Testing second-order perturbation theory for a quadratic-plus-quartic potential in five dimensions

(a) A particle in five dimensions has H = −∇² + V with V = r⁴/2 + 4r²/5 (ħ²/2m = 1). E₀ is its lowest energy. Let C be the energy through second order in P = r⁴/2 − r²/5. First order is too high and the second-order term is negative, which suggests E₀ ≥ C. Prove or refute this.
(b) E₀ is its lowest energy with angular momentum ℓ = 1. The rest is as in (a).

Bounds are rounded outwards (lower ones down, upper ones up), and in the proof C is rounded towards E₀. Gaps and percentages come from the rounded numbers as printed.

(a) The ground state has no node, so work among radial states. Here ∇²ψ = ψ″ + 4ψ′/r, with weight r⁴.

Without P the state is φ = e^(−r²/2), at energy 5. Averaging over the normalized φ², ⟨rⁿ⁺²⟩/⟨rⁿ⟩ = (n + 5)/2, so ⟨r²⟩ = 5/2, ⟨r⁴⟩ = 35/4, ⟨r⁶⟩ = 315/8 and ⟨r⁸⟩ = 3465/16. Then the first order is ⟨r⁴/2 − r²/5⟩ = 35/8 − 1/2 = 31/8. The correction gφ solves −∇²g + 2rg′ = −r⁴/2 + r²/5 + 31/8, and matching powers gives g = −r⁴/16 − 31r²/80. The second order is
  ⟨g(P − 31/8)⟩ = ⟨−r⁸/32 − 29r⁶/160 + 1023r⁴/3200 + 961r²/640⟩ = −3465/512 − 1827/256 + 7161/2560 + 961/256 = −2353/320
so C = 5 + 31/8 − 2353/320 = 487/320 < 1.5219.

For real W(r), integrating ‖ψ′ + Wψ‖² by parts gives H = A†A + U, with A = d/dr + W and U = V + div W − W², where div W = W′ + 4W/r (it is enough to treat ψ that vanish near r = 0). As A†A ≥ 0, E₀ ≥ inf U, and a number lies under U if the difference can be written with no negative term. With W = ar, U = r⁴/2 + (4/5 − a²)r² + 5a, and inf U is largest near a = 1.55. For W = 3r/2,
  div W = 15/2 and W² = 9r²/4
  U = r⁴/2 − 29r²/20 + 15/2
  U − 51/8 = r⁴/2 − 29r²/20 + 9/8 = (1/2)(r² − 3/2)² + r²/20 ≥ 0
so E₀ ≥ 51/8 = 6.375. That exceeds C, so the claim is true here.

Upper bound. The mean energy of any trial state is at least E₀. The state ψ = e^(−ar²/2) has ⟨rⁿ⁺²⟩/⟨rⁿ⟩ = (n + 5)/(2a), and kinetic energy 5a/2. So ⟨H⟩ = 5a/2 + 35/(8a²) + 2/a, which has a minimum near a = 1.69, and a = 5/3 gives E₀ ≤ 25/6 + 63/40 + 6/5 = 833/120 < 6.9417.

A more flexible state does better. Take ψ = (1 + r²/2)φ with φ = e^(−9r²/8), so that ψ′/φ = −9r³/8 − 5r/4. Averaging over the normalized φ², ⟨rⁿ⁺²⟩/⟨rⁿ⟩ = 2(n + 5)/9, so ⟨r²⟩ = 10/9, ⟨r⁴⟩ = 140/81, ⟨r⁶⟩ = 280/81 and ⟨r⁸⟩ = 6160/729. Then
  norm = ⟨r⁴/4 + r² + 1⟩ = 35/81 + 10/9 + 1 = 206/81
  kinetic = ⟨81r⁶/64 + 45r⁴/16 + 25r²/16⟩ = 35/8 + 175/36 + 125/72 = 395/36
  potential = ⟨r⁸/8 + 7r⁶/10 + 13r⁴/10 + 4r²/5⟩ = 770/729 + 196/81 + 182/81 + 8/9 = 4820/729
and E₀ ≤ (395/36 + 4820/729)/(206/81) = 51275/7416 < 6.9142.

So 6.3750 ≤ E₀ ≤ 6.9142, a gap of 7.8% of the zero-point energy. Numerically (uncertified) E₀ ≈ 6.90865. On the same scale the lower bound misses it by 7.7%, and the upper bounds 6.9417 and 6.9142 by 0.48% and 0.080%. C ≈ 1.52188 lies below the numerical E₀ by 78% of that scale.

(b) Writing ψ = rYf(r), with Y a spherical harmonic, makes f a radial function in 7 dimensions, with ∇²f = f″ + 6f′/r and weight r⁶.

Without P the state is φ = e^(−r²/2), at energy 7. Averaging over the normalized φ², ⟨rⁿ⁺²⟩/⟨rⁿ⟩ = (n + 7)/2, so ⟨r²⟩ = 7/2, ⟨r⁴⟩ = 63/4, ⟨r⁶⟩ = 693/8 and ⟨r⁸⟩ = 9009/16. Then the first order is ⟨r⁴/2 − r²/5⟩ = 63/8 − 7/10 = 287/40. The correction gφ solves −∇²g + 2rg′ = −r⁴/2 + r²/5 + 287/40, and matching powers gives g = −r⁴/16 − 41r²/80. The second order is
  ⟨g(P − 287/40)⟩ = ⟨−r⁸/32 − 39r⁶/160 + 1763r⁴/3200 + 11767r²/3200⟩ = −9009/512 − 27027/1280 + 111069/12800 + 82369/6400 = −27461/1600
so C = 7 + 287/40 − 27461/1600 = −4781/1600 < −2.9881.

For real W(r), integrating ‖f′ + Wf‖² by parts gives H = A†A + U, with A = d/dr + W and U = V + div W − W², where div W = W′ + 6W/r (it is enough to treat f that vanish near r = 0). With W = ar, U = r⁴/2 + (4/5 − a²)r² + 7a, and inf U is largest near a = 1.69. For W = 5r/3,
  div W = 35/3 and W² = 25r²/9
  U = r⁴/2 − 89r²/45 + 35/3
  U − 29/3 = r⁴/2 − 89r²/45 + 2 = (1/2)(r² − 2)² + r²/45 ≥ 0
so E₀ ≥ 29/3 > 9.6666. That exceeds C, so the claim is true here.

Upper bound. The state f = e^(−ar²/2) has ⟨rⁿ⁺²⟩/⟨rⁿ⟩ = (n + 7)/(2a), and kinetic energy 7a/2. So ⟨H⟩ = 7a/2 + 63/(8a²) + 14/(5a), which has a minimum near a = 1.81, and a = 7/4 gives E₀ ≤ 49/8 + 18/7 + 8/5 = 2883/280 < 10.2965.

A more flexible state does better. Take f = (1 + r²/2)φ with φ = e^(−9r²/8), so that f′/φ = −9r³/8 − 5r/4. Averaging over the normalized φ², ⟨rⁿ⁺²⟩/⟨rⁿ⟩ = 2(n + 7)/9, so ⟨r²⟩ = 14/9, ⟨r⁴⟩ = 28/9, ⟨r⁶⟩ = 616/81 and ⟨r⁸⟩ = 16016/729. Then
  norm = ⟨r⁴/4 + r² + 1⟩ = 7/9 + 14/9 + 1 = 10/3
  kinetic = ⟨81r⁶/64 + 45r⁴/16 + 25r²/16⟩ = 77/8 + 35/4 + 175/72 = 749/36
  potential = ⟨r⁸/8 + 7r⁶/10 + 13r⁴/10 + 4r²/5⟩ = 2002/729 + 2156/405 + 182/45 + 56/45 = 48692/3645
and E₀ ≤ (749/36 + 48692/3645)/(10/3) < 10.2493.

So 9.6666 ≤ E₀ ≤ 10.2493, a gap of 5.7% of the height above the bottom of the well. Numerically (uncertified) E₀ ≈ 10.24502. On the same scale the lower bound misses it by 5.6%, and the upper bounds 10.2965 and 10.2493 by 0.50% and 0.042%. C ≈ −2.98813 lies below the numerical E₀ by 129% of that scale.